Densest packings on the stretched diamond lattice that avoid given separations

The infinite stretched diamond lattice has sites (0,0,0), (1,1,1), repeated with periods (2,2,0), (2,−2,0) and (2,0,2), with metric R² = x² + y² + 3z². Each site has an occupation n = 0 or 1. Pairs fall into symmetry classes, and no two particles may form a pair of an excluded class.

class | R² | example | pairs per site
1 | 5 | (0,0,0) to (1,1,1) | 2
2 | 8 | (0,0,0) to (2,2,0) | 2
4 | 16 | (0,0,0) to (2,0,2), Δz = ±2 | 4
4′ | 16 | (0,0,0) to (4,0,0), Δz = 0 | 2
6 | 29 | (0,0,0) to (5,1,1), Δz = ±1 | 4

Bound the greatest density θ of this hard-core gas, over all configurations, when the excluded classes are {4, 4′}, {1, 4, 4′}, {1, 2, 4, 4′} or {1, 2, 4, 4′, 6}.

An inequality that holds in every state of a small cluster can be averaged over all the cluster's symmetry images. That makes it a linear constraint on θ = ⟨n⟩ and on each class's P = ⟨nᵢnⱼ⟩ in any configuration, periodic or not. Below, a, b, c, … are the values on a cluster's sites, in order, and brackets give the classes of their pairs.

Excluding {4, 4′}.
On the pair a (0,0,0), b (2,0,2) [excluded], ⟨(1−a)(1−b)⟩ = 1 − 2θ ≥ 0. Hence θ ≤ 1/2.
On the equilateral triangle a (0,0,0), b (4,0,0), c (2,0,2) [all pairs excluded], only one particle fits, so 1 − 3θ ≥ 0. Hence θ ≤ 1/3.
With particles only where x − y ≡ 0 mod 3 (6-site cell, space group Imma), θ = 1/3 is attained.

Excluding {1, 4, 4′}.
On (0,0,0), (4,0,0), (2,2,0) [ab excluded; ac, bc in a further class 2, with R² = 8], the integer N = a+b−c has ⟨N⟩ = θ and ⟨N²⟩ = 3θ − 4P₂, so N(N−1) ≥ 0 gives θ − 2P₂ ≥ 0. On a (0,0,0), b (2,2,0), c (1,1,1), d (2,0,2), e (0,2,2) [ac, ad, ae, bc, bd, be, cd, ce excluded; ab, de in 2], N = a+b+c+d+e has ⟨N⟩ = 5θ and ⟨N²⟩ = 5θ + 4P₂, so (N−1)(N−2) ≥ 0 gives 1 − 5θ + 2P₂ ≥ 0. Adding these two cancels P₂ and leaves 1 − 4θ ≥ 0. Hence θ ≤ 1/4.
With particles only at (0,0,0), (−1,1,3), with periods (2,−2,0), (4,4,0), (2,2,4) (8-site cell, space group Cmcm), θ = 1/4 is attained.

Excluding {1, 2, 4, 4′}.
On a (0,0,0), b (2,2,0), c (1,1,1), d (2,0,2), e (0,2,2) [all pairs excluded], only one particle fits, so 1 − 5θ ≥ 0. Hence θ ≤ 1/5.
With particles only where 2x − y ≡ 0 mod 5 (10-site cell, space group I4₁/a), θ = 1/5 is attained.

Excluding {1, 2, 4, 4′, 6}. The bound θ ≤ 1/5 still holds.
With the same packing, θ = 1/5 is attained.

excluded classes | sites in the largest cluster that the bound uses | upper bound | packing's density | gap relative to that density
{4, 4′} | 3 | 1/3 | 1/3 | 0
{1, 4, 4′} | 5 | 1/4 | 1/4 | 0
{1, 2, 4, 4′} | 5 | 1/5 | 1/5 | 0
{1, 2, 4, 4′, 6} | 5 | 1/5 | 1/5 | 0